Rydberg blockade on a 7-site patch of the maple-leaf lattice, at detuning Δ = 1

7 atoms sit on a triangular grid of spacing 1 (dots are empty):
 .   1   2
   .   3
 4   5   6
   .   7
A radius of 1.3 blockades 9 pairs: 1–2, 1–3, 2–3, 3–5, 3–6, 4–5, 5–6, 5–7, 6–7. No such pair may be doubly excited. In units of half the Rabi frequency, H = −Σ σˣᵢ − Δk on the allowed configurations, where k counts excited atoms and Δ = 1. Bound the lowest energy E₀.

Bounds, including those on Hψ/ψ, ⟨k⟩ and the cliques' levels, are rounded outwards (lower ones down, upper ones up). Widths come from the printed bounds.

Keeping the blockade only inside the cliques {1,2,3}, {4}, {5,6,7} enlarges the space, which can only lower the energy. Each clique is then a superatom whose drive grows as √size, with lowest level −(1 + √(1 + 4×3))/2 > −2.303 and −(1 + √(1 + 4×1))/2 > −1.619, so E₀ ≥ −2×2.303 − 1.619 = −6.225.

Off-diagonal elements are ≤ 0, so E₀ ≥ min Hψ/ψ for any ψ > 0 (Barta). The N(k) configurations with k excitations leave at most F(k) atoms free to be excited. Take ψ = 0.8ᵏ. Then Hψ/ψ (last column) is lowest for an excited set that leaves the most free:
k | N | such a set | its free atoms | F | −k/0.8 − k − 0.8F ≥
0 | 1 | {} | {1…7} | 7 | −5.6
1 | 7 | {4} | {1,2,3,6,7} | 5 | −6.25
2 | 12 | {4,7} | {1,2,3} | 3 | −6.9
3 | 5 | {1,4,6} | {} | 0 | −6.75
So this ψ gives E₀ ≥ −6.90. From above, ψ = 1ᵏ weights the rows by N×1ᵏ ≈ 1, 7, 12, 5. The unrounded weights give ⟨k⟩ ≥ 1.840, so E₀ ≤ −(1 + 2/1)⟨k⟩ ≤ −5.52.

Now let ψ be any function of k. Barta gives E₀ ≥ −6.65 if every ratio r(k) = ψ(k+1)/ψ(k) has F(k)r(k) ≤ 6.65 − k − k/r(k−1). Rounding each down:
  r(0) = 6.65/7 → 0.95
  r(1) = (6.65 − 1 − 1/0.95)/5 → 0.919
  r(2) = (6.65 − 2 − 2/0.919)/3 → 0.824
and finally 6.65 − 3 − 3/0.824 ≈ 0.0092 ≥ 0. This is a tridiagonal eigenproblem with squared off-diagonals (k+1)F(k) = 7, 10, 9. Rayleigh's upper bound replaces F(k) by its mean (k+1)N(k+1)/N(k), giving 7, 2²×12/7 ≈ 6.86, 3²×5/12 ≈ 3.75.

Or each excited atom brings its own factor:
atoms | neighbours | factor | true occupation ≈
4 | 4: {5} | 1.39 | 0.69
1, 2 | 1: {2,3} | 0.77 | 0.26
7 | 7: {5,6} | 0.99 | 0.42
6 | 6: {3,5,7} | 0.99 | 0.21
3 | 3: {1,2,5,6} | 0.77 | 0.11
5 | 5: {3,4,6,7} | 0.37 | 0.01
Of the 25 configurations, none is worse than the first of these three:
  none excited, all free: −3×0.77 − 1.39 − 0.37 − 2×0.99 ≥ −6.050
  {4,7} excited, {1,2,3} free: −2 − 1/1.39 − 1/0.99 − 3×0.77 ≥ −6.040
  {1} excited, {4,5,6,7} free: −1 − 1/0.77 − 1.39 − 0.37 − 2×0.99 ≥ −6.039
So E₀ ≥ −6.050, against −6.90 with one factor.

Barta's and Rayleigh's bounds, each optimized separately, with parameters counted after symmetry and widths relative to the 2.82 that driving provably gains below −3:
  ψ(k), from the two tridiagonal eigenvalues (3 parameters): [−6.6460, −5.5523], 39%
  a factor per excited atom (6 parameters): [−6.0346, −5.8102], 8.0%
  × a function of k (8 parameters): [−5.9773, −5.8116], 5.9%
  × a factor per free atom (11 parameters): [−5.8479, −5.8196], 1.0%
  × pair factors at distance 2 in the blockade graph (15 parameters): [−5.8436, −5.8197], 0.85%
  eigenvector (all 25 configurations): [−5.8201, −5.8200]

Elsewhere ψ(k) gives [−1.58, −1.47] at Δ = −4, [−4.83, −3.99] at Δ = 0, [−8.84, −7.67] at Δ = 2 and [−60.45, −60.18] at Δ = 20. For large Δ the ends approach −3Δ − 9/Δ and −3Δ − 3.75/Δ.